N-representability conditions beyond T1 and T2: 6 electrons in 6 orbitals of the cation [CH+]=NC=C with its C1–N bond stretched to 2.00 Å

The cation C₃H₄N⁺ (SMILES [CH+]=NC=C, with its heavy atoms numbered from the left), with its C1–N bond stretched from 1.15 to 2.00 Å. Bond lengths in Å: N–C3 1.34; C3–C4 1.33. We keep 6 electrons in 6 atom-centred combinations of RHF/6-31G orbitals, and freeze the other 22. They are 1 = sp(C1→N), 2 = sp(N→C1), 3 = p(N), 4 = p(C3), 5 = p(C4), 6 = p(C1).

H = Σ h_pq E_pq + ½ Σ (pq|rs)(E_pq E_rs − δ_qr E_ps), where E_pq = a_p†a_q + b_p†b_q, and a and b annihilate up and down electrons. Our bounds are for this finite model, defined by these rounded integrals, with h_pq = h_qp, (pq|rs) = (qp|rs) = (rs|pq) and all others zero. All energies are in millihartree.
h11 = −2461, h22 = −2925, h33 = −2484, h44 = −1836, h55 = −1430, h66 = −2112, h12 = −213, h34 = −110, h35 = 11, h36 = −21, h45 = −139, h46 = 3, h56 = −2
(11|11) = 659, (11|22) = 405, (11|33) = 346, (11|44) = 203, (11|55) = 148, (11|66) = 533, (22|22) = 821, (22|33) = 694, (22|44) = 291, (22|55) = 191, (22|66) = 293, (33|33) = 744, (33|44) = 341, (33|55) = 212, (33|66) = 249, (44|44) = 635, (44|55) = 331, (44|66) = 154, (55|55) = 627, (55|66) = 123, (66|66) = 586
(12|12) = 10, (13|13) = 6, (14|14) = 1, (16|16) = 45, (23|23) = 119, (24|24) = 1, (26|26) = 1, (34|34) = 4, (36|36) = 1, (45|45) = 5
(11|12) = −26, (11|34) = −4, (11|36) = −3, (11|45) = −1, (11|46) = 1, (11|56) = 1, (22|12) = −29, (22|34) = −20, (22|36) = −6, (22|45) = −2, (22|46) = 1, (33|12) = −10, (33|34) = −14, (33|35) = −1, (33|36) = −11, (33|45) = −3, (33|46) = 1, (44|12) = 5, (44|34) = −9, (44|36) = −3, (44|45) = −10, (44|46) = 1, (55|12) = 3, (55|34) = −4, (55|35) = −1, (55|36) = −1, (55|45) = −9, (55|56) = 1, (66|12) = −23, (66|34) = −2, (66|36) = −5, (66|46) = 2, (66|56) = 1
(12|34) = 2, (12|36) = 1, (13|14) = 1, (13|16) = 3, (13|23) = 11, (14|23) = 3, (16|23) = 10, (16|26) = −1, (23|24) = −7, (23|26) = 1, (34|36) = 1

We want a narrow window on the energy E of the lowest singlet. What should we reach for if even the three-index conditions T1 and T2 aren't enough? The variational 2-RDM (two-electron reduced density matrix) lower bound, or bootstrap, is a semidefinite program. Its unknowns are the one- and two-body moments (expectation values), and it minimizes ⟨H⟩ under conditions that the true state meets. The moments that it finds, the minimizer, need not be those of any state. They can be taken real, and averaged over spin rotations and the changes of orbitals' signs that leave H unchanged. We start with the sum rules ⟨N⟩ = 6, ⟨E_pq N⟩ = 6⟨E_pq⟩ and ⟨S²⟩ = 0, and with ⟨O†O⟩ ≥ 0 for every O that removes two electrons (the P condition), adds two (Q) or moves one (G). Once we have added the three-index conditions, we set a target for the gap. At each step we try several further conditions, and keep the cheapest that meets the target, or else the cheapest that gains at least two thirds as much as the best.

For orbital 1, say, α1 = a1†a1, β1 = b1†b1, α1′ = 1 − α1, n1 = E11, m1 = 2 − n1, q1 = n1 − 1, S1 is its spin, and z1 and s1 project on zero and single occupation. A configuration lists the number of electrons in each orbital. The upper bound comes from a trial state, here the lowest singlet eigenvector, at −9595.342. Its main configurations, with their weights rounded down, are 020112 12.4%, 021102 10.7%, 111102 10.1%, 020202 9.0%, 111111 9.0%, 021012 6.7%. Numbers are computed in floating point unless they are called proved. Proved bounds are rounded outwards. Unproved energies and gains can be off by 1 in their last digit, as we round them so that they add up. Working uses the printed numbers, an expectation value given without working uses the unrounded moments, and a 0 may be a small number rounded.

P, Q and G give −9617.450, which leaves a gap of 22.108. We show a few of the moments, rounded, in units of 10⁻³. We mostly pick ones that differ a lot from the trial state's, or that a test below depends on.
moment | meaning | trial state | minimizer
m6 | holes in p(C1) | 288 | 387
s3 | p(N) singly occupied | 564 | 617
s5 | p(C4) singly occupied | 516 | 564
S1·S2 | spin correlation of sp(C1→N) and sp(N→C1) | −340 | −367
S2·S6 | spin correlation of sp(N→C1) and p(C1) | −20 | −46
S5·S6 | spin correlation of p(C4) and p(C1) | −69 | −122
E32² | a pair from sp(N→C1) to p(N) | −53 | −81
Against the trial state, the minimizer changes the terms of H that move no electrons by −37.97. Among the others, it saves most on moving a pair from sp(N→C1) to p(N) (−3.43), then a pair from p(C1) to sp(C1→N) (−1.51).

Erdahl's T1 condition is ⟨O†O + OO†⟩ ≥ 0 for any sum O of products of three annihilators. The three-body terms cancel. T2 is like T1, but for products of a creator followed by two annihilators. The negative eigenvalues of the whole T1 matrix, over spin orbitals, add up to −555 in those units, with most weight on products of the orbitals 345 (10%), 126 (10%), 166 (7%) and 334 (4%). Those of T2 add up to −2307, led by 3†16 (2%), 1†12 (2%), 6†34 (2%) and 5†16 (2%).

To find the numbered tests, we scan thousands of simple inequalities at the minimizer, and pick a few that it breaks, favouring short ones with a large estimated gain. For contrast, we sometimes add one that it meets.

(1) X = −q3 − q4 − q5, or 3 less the electrons in p(N), p(C3) and p(C4), takes integer values, so X² ≥ X.
⟨X⟩ = ⟨−q3 − q4 − q5⟩ = −(−252) − (−5) − (−387) = 644
⟨X²⟩ = ⟨3 − s3 − s4 − s5 + 2 q3q4 + 2 q3q5 + 2 q4q5⟩ = 3000 − 617 − 631 − 564 + 2(−187) + 2(98) + 2(−207) = 596
⟨½X(X − 1)⟩ = ½(596) − ½(644) = −24, which is impossible. The trial state gives 5.2.

(2) X = α1 + α2 − α6′ takes integer values, so X(X − 1) ≥ 0.
⟨½X(X − 1)⟩ = ⟨α6′ + α1α2 − α1α6′ − α2α6′⟩ = 194 + 16 − 85 − 133 = −8, which is impossible. The trial state gives 0.5.

T2′ extends T2 by letting each of its two squares add its own single annihilators, on any of the same orbitals, to O.
Adding all of T1, which costs 2695, leaves 4.670. Adding all of T2′ as well, which costs 30201, leaves 0.920.

Step 1. Together they give −9596.262, which leaves a gap of 0.920. We set a target of 0.04. The unit is now 10⁻⁴.
moment | meaning | trial state | minimizer
S1·S3 | spin correlation of sp(C1→N) and p(N) | −309 | −331
S1·S5 | spin correlation of sp(C1→N) and p(C4) | −17 | −29
S5·S6 | spin correlation of p(C4) and p(C1) | −693 | −718
E16² | a pair from p(C1) to sp(C1→N) | −1076 | −1098
E32² | a pair from sp(N→C1) to p(N) | −526 | −535
Against the trial state, the minimizer changes the terms of H that move no electrons by −2.54. Among the others, it saves most on moving a pair from sp(N→C1) to p(N) (−0.11), then a pair from p(C1) to sp(C1→N) (−0.10), then an electron from p(N) to p(C4) (−0.06).

(3) X = m6 − q1 − q2, or 4 less the electrons in sp(C1→N), sp(N→C1) and p(C1), takes integer values, so X² ≥ X.
⟨X⟩ = ⟨m6 − q1 − q2⟩ = 2937 − (−4212) − 4320 = 2829
⟨X²⟩ = ⟨2 + m6 − s1 − s2 + 2 z6 + 2 q1q2 − 2 q1m6 − 2 q2m6⟩ = 20000 + 2937 − 4626 − 4622 + 2(99) + 2(−5174) − 2(−302) − 2(629) = 2885
⟨½X(X − 1)⟩ = ½(2885) − ½(2829) = 28, so it holds. The trial state gives 52.

We can ask that a few orbitals have a positive reduced density matrix, with only the electron numbers and spins that the other orbitals can complete. Its higher moments are new unknowns, shared with any other condition on those orbitals. Three-positivity is ⟨O†O⟩ ≥ 0 for every O with terms of degree one and three, with the three-body moments as new unknowns.
A condition's cost is its number of Lagrange multipliers: one for an equation or inequality, and r(r + 1)/2 for each spin block with r rows, which makes 2034 for P, Q and G. Its least eigenvalue is that of its matrix at the current minimizer, in the moments' units, with a row for each distinct product of operators. Its gain is the rise in the bound when we add it and solve again. A density matrix has a row for each allowed state. Higher moments are chosen to make the least eigenvalue as large as possible, even where kept conditions share them.
To search for good orbitals for a type and size of condition, we find its least eigenvalue on up to 20 sets, and try those where it is lowest. Other candidates may just take the orbitals of a numbered test.
condition | cost | least eigenvalue | gain
density matrix of {3,4,5} | 105 | −0.13 | 0.066
density matrix of {1,2,3,6} | 860 | −0.29 | 0.539
density matrix of {2,3,4,5} | 860 | −0.11 | 0.175
density matrix of {3,4,5,6} | 860 | −0.14 | 0.198
density matrices of all triples | 2100 | −0.13 | 0.101
three-positivity on {3,4,5,6} | 5732 | −3.9 | 0.147
three-positivity on {1,2,3,4,6} | 21330 | −5.9 | 0.600
three-positivity on {1,2,3,5,6} | 21330 | −5.6 | 0.504
We keep the density matrix of {1,2,3,6}, and the gap falls to 0.381.

Step 2.
moment | meaning | trial state | minimizer
m6 | holes in p(C1) | 2880 | 2915
S1·S5 | spin correlation of sp(C1→N) and p(C4) | −17 | −22
S3·S5 | spin correlation of p(N) and p(C4) | −687 | −673
E53 | an electron from p(N) to p(C4) | 3396 | 3378
E32² | a pair from sp(N→C1) to p(N) | −526 | −528

The Brillouin conditions are ⟨[H, E_pq]⟩ = 0, which holds in any eigenstate.
condition | cost | least eigenvalue | gain
Brillouin conditions | 15 | – | 0.001
density matrix of {3,4,5} | 105 | −0.07 | 0.020
density matrix of {2,3,4,5} | 860 | −0.06 | 0.108
density matrix of {2,3,4,6} | 860 | −0.04 | 0.091
density matrix of {3,4,5,6} | 860 | −0.09 | 0.126
three-positivity on {3,4,5,6} | 5732 | −3.3 | 0.096
three-positivity on {1,2,3,4,6} | 21330 | −2.8 | 0.201
three-positivity on {1,3,4,5,6} | 21330 | −3.4 | 0.171
three-positivity on {2,3,4,5,6} | 21330 | −3.5 | 0.176
We keep three-positivity on {1,2,3,4,6}, and the gap falls to 0.180.

Step 3. The unit is now 10⁻⁵.
moment | meaning | trial state | minimizer
m6 | holes in p(C1) | 28804 | 29056
S1·S5 | spin correlation of sp(C1→N) and p(C4) | −168 | −212
S5·S6 | spin correlation of p(C4) and p(C1) | −6931 | −7039
E53 | an electron from p(N) to p(C4) | 33960 | 33847
E16² | a pair from p(C1) to sp(C1→N) | −10761 | −10813

condition | cost | least eigenvalue | gain
density matrix of {3,4,5} | 105 | −0.56 | 0.030
density matrix of {1,3,4,5} | 860 | −0.31 | 0.068
density matrix of {2,3,4,5} | 860 | −0.46 | 0.083
density matrix of {3,4,5,6} | 860 | −0.77 | 0.102
three-positivity on {3,4,5,6} | 5732 | −24 | 0.068
three-positivity on {1,3,4,5,6} | 21330 | −26 | 0.103
three-positivity on {2,3,4,5,6} | 21330 | −26 | 0.110
The last addition has raised the gain of the density matrix of {3,4,5} from 0.020 to 0.030. We keep the density matrix of {3,4,5,6}, and the gap falls to 0.078.

Step 4.
moment | meaning | trial state | minimizer
m6 | holes in p(C1) | 28804 | 28916
S1·S5 | spin correlation of sp(C1→N) and p(C4) | −168 | −182
S5·S6 | spin correlation of p(C4) and p(C1) | −6931 | −6981
E43 | an electron from p(N) to p(C3) | 62436 | 62445
E32² | a pair from sp(N→C1) to p(N) | −5256 | −5271
Against the trial state, the minimizer changes the terms of H that move no electrons by −0.143. Among the others, it saves most on moving an electron from p(N) to p(C3) (−0.026), then a pair from sp(N→C1) to p(N) (−0.018), then an electron from p(N) to p(C4) (−0.011).

condition | cost | least eigenvalue | gain
density matrix of {2,4,5} | 105 | 0.25 | 0.000
density matrix of {1,3,4,5} | 860 | 0.01 | 0.014
density matrix of {1,4,5,6} | 860 | 0.01 | 0.009
density matrix of {2,3,4,5} | 860 | 0 | 0.011
three-positivity on {2,3,4,5} | 5732 | 0.16 | 0.000
three-positivity on {1,3,4,5,6} | 21330 | −1.1 | 0.024
three-positivity on {2,3,4,5,6} | 21330 | −1.5 | 0.027
We keep three-positivity on {2,3,4,5,6}, and the gap falls to 0.051.

We stop here, at our limit of four steps.

These four additions cost 44380, and fall short of the target. Leaving out each addition in turn would lose 0.037, 0.126, 0.019 and 0.027. With our additions but without T2′, the gap would be 0.058.

For the conditions that we kept, the Lagrange multipliers write H as a constant plus terms with nonnegative expectation values (a sum-of-squares certificate, too long to print). Rounding them and the trial state, checking in exact arithmetic and rounding the result outwards proves −9595.394 ≤ E ≤ −9595.341.
Evaluating the certificate in the trial state shows where the remaining gap is, rounded so as to add up: 0.010 in all of T2′, 0.003 in the density matrix of {1,2,3,6}, 0.018 in three-positivity on {1,2,3,4,6}, 0.002 in the density matrix of {3,4,5,6} and 0.018 in three-positivity on {2,3,4,5,6}. The other conditions have under 0.001 each.